Completing the square for a quadratic potential with a 1/r⁴ core in three dimensions

(a) A particle in three dimensions has H = −∇² + V with V = r²/4 + 2/r⁴ (ħ²/2m = 1). E₀ is its lowest energy with angular momentum ℓ = 1. Bound E₀ from below by factorizing H, and from above by a trial state.
(b) As in (a), with V = 4r² + 2/r⁴.

Bounds are rounded outwards (lower ones down, upper ones up). Gaps, and the percentages by which bounds miss, come from the rounded numbers as printed.

(a) Writing ψ = rYf(r), with Y a spherical harmonic, makes f a radial function in 5 dimensions, with ∇²f = f″ + 4f′/r and weight r⁴.

For real W(r), integrating ‖f′ + Wf‖² by parts gives H = A†A + U, with A = d/dr + W and U = V + div W − W², where div W = W′ + 4W/r (it is enough to treat f that vanish near r = 0). As A†A ≥ 0, E₀ ≥ inf U, and a number lies under U if the difference can be written with no negative term.

With W = ar, U = (1/4 − a²)r² + 5a + 2/r⁴, and inf U is largest near a = 0.472. For W = 7r/16,
  div W = 35/16 and W² = 49r²/256
  U = 15r²/256 + 35/16 + 2/r⁴
  r⁴(U − 81/32) = 15r⁶/256 − 11r⁴/32 + 2 = (r² − 4)²(15r²/256 + 1/8) + r²/16 ≥ 0
so E₀ ≥ 81/32 > 2.531.

Upper bound. The mean energy of any trial state is at least E₀. Take f = φ = r e^(−3r²/10), so that f′/φ = 1/r − 3r/5. Averaging over the normalized φ², ⟨rⁿ⁺²⟩/⟨rⁿ⟩ = 5(n + 7)/6, so ⟨1/r⁴⟩ = 12/125, ⟨1/r²⟩ = 6/25 and ⟨r²⟩ = 35/6. Then
  kinetic = ⟨9r²/25 − 6/5 + 1/r²⟩ = 21/10 − 6/5 + 6/25 = 57/50
  potential = ⟨r²/4 + 2/r⁴⟩ = 35/24 + 24/125 = 4951/3000
and E₀ ≤ 57/50 + 4951/3000 = 8371/3000 < 2.791.

So 2.531 ≤ E₀ ≤ 2.791, a gap of 14% of the height above the bottom of the well (1.83). Numerically (uncertified) E₀ ≈ 2.7796. On the same scale the lower bound misses it by 14%, and the upper by 0.62%. In the numerical state, ⟨A†A⟩ makes up 21% of E₀ − 81/32 and ⟨U − 81/32⟩ the other 79%.

(b) With W = ar, U = (4 − a²)r² + 5a + 2/r⁴, and inf U is largest near a = 1.67. For W = 3r/2,
  div W = 15/2 and W² = 9r²/4
  U = 7r²/4 + 15/2 + 2/r⁴
  r⁴(U − 87/8) = 7r⁶/4 − 27r⁴/8 + 2 = (r² − 4/3)²(7r²/4 + 53/48) + (3/16)(r² − 4/9)² ≥ 0
so E₀ ≥ 87/8 = 10.875.

Upper bound. Take f = φ = r^(9/2) e^(−11r/2), so that f′/φ = 9/(2r) − 11/2. Averaging over the normalized φ², ⟨rⁿ⁺¹⟩/⟨rⁿ⟩ = (n + 14)/11, so ⟨1/r⁴⟩ = 1331/1560, ⟨1/r²⟩ = 121/156, ⟨1/r⟩ = 11/13 and ⟨r²⟩ = 210/121. Then
  kinetic = ⟨121/4 − 99/(2r) + 81/(4r²)⟩ = 121/4 − 1089/26 + 3267/208 = 847/208
  potential = ⟨4r² + 2/r⁴⟩ = 840/121 + 1331/780 = 816251/94380
and E₀ ≤ 847/208 + 816251/94380 < 12.721.

So 10.875 ≤ E₀ ≤ 12.721, a gap of 28% of the height above the bottom of the well (6.68). Numerically (uncertified) E₀ ≈ 12.6809. On the same scale the lower bound misses it by 27%, and the upper by 0.60%. In the numerical state, ⟨A†A⟩ makes up 28% of E₀ − 87/8 and ⟨U − 87/8⟩ the other 72%.